Ground state of 7 particles with the Riesz repulsion 1/r² on a cone

7 identical classical particles lie on the cone z = ρ, ρ ≤ 1 (ρ is the distance from the z axis). Each of the 21 pairs adds v = 1/r², with r the straight-line distance. Enclose the lowest energy E₀ over all configurations.

Bounds, including the cost of any other n, are rounded outwards (lower ones down, upper ones up) after allowing for numerical error, which can move even a round value. Gaps come from the printed bounds.

The tangent in r² at r = 1.53 gives v ≥ 0.85437 − 0.18249r² (rounded outwards). All points lie in a ball of squared radius 1, so Σ_pairs r² ≤ 49, and E₀ ≥ 8.99. A regular 7-gon at ρ = 1 has the distances 0.868, 1.564, 1.95. Unrounded, they give v = 1.3280, 0.40899, 0.26302, so E₀ ≤ 14.01.

The best of 600 numerical descents (point group C6v), with its particles grouped by place on the meridian, and with distances and energies from the unrounded positions:
particles | ρ | z | azimuths φ (°) | nearest r | Σv within
1 | 0 | 0 | – | 1.414 | 0
6 | 1 | 1 | 0 60 120 180 240 300 | 1 | 8.75000
Pairs between rows add 3.00000. The total, verified and rounded up, gives E₀ ≤ 11.75001.

Let K(x, x′) = Σ_m K_m(s, s′) cos m(φ − φ′), s being the place on the meridian. If each K_m is a positive semidefinite form in a few functions of s, then Σ_ij K, with i = j included, is a sum of squares. Subtracting it and sharing the one-body terms among the pairs gives E₀ ≥ 21 min [v − 2K(x, x′) + W(x) + W(x′)] with W = −K(x, x)/6. With functions adapted to the trial configuration above, a semidefinite program picks K at sampled positions, and the minimum is then bounded rigorously on small cells that cover all positions. Its dual, the relaxed optimum, is a pair distribution that no configuration need have. The table gives its (uncertified) particle count and mean z in zones cut midway between the rows above, omitting zones with under 0.01 and merging neighbours whose means nearly coincide. Gaps are relative to 7a|v′(a)| = 14.0, with a = 1.00 the median nearest distance.
functions for m = 0, 1, … | relaxed optimum | lower bound | gap | seconds
3 1 | 7 at 1 | 8.99 | 20% | 6.1
4 2 1 | 1 at ≈0, 6 at 1 | 10.74 | 7.2% | 6.4
5 3 2 1 1 1 | 1 at ≈0, 6 at 1 | 11.74955 | 0.0033% | 6.7

A harmonic costs nothing on a thin ring where its own sum vanishes. On the trial's largest row, the unrounded angles give Σ_ij cos m(φ − φ′) = 0 for m = 1 to 5. Most of the best kernel's gap of 0.00046 is lost in passing from sampled positions to whole cells.

The number n of particles with z < 0.5 is 1 in the trial and 1 in the best kernel's relaxed optimum. Once n is fixed, pairs with two, one or no particles there can have separate minima. For n = 1 a new kernel gives 6 × 0.52727094 + 15 × 0.57240068 ≥ 11.74963. One more kernel is made for n = 0 and one for n = 2 to 7 together (20 s in all), and each n takes the best bound from any kernel, the earlier ones included:
n | E, at least
0 | 13.71913
1 | 11.74963
2 | 13.41355
3 | 15.24827
4 to 7 | 16.79289
Every ground state thus has n = 1, and any other n costs at least 1.6 more. In all, 11.74963 ≤ E₀ ≤ 11.75001, a gap of 0.0027% against the tangent's 20%.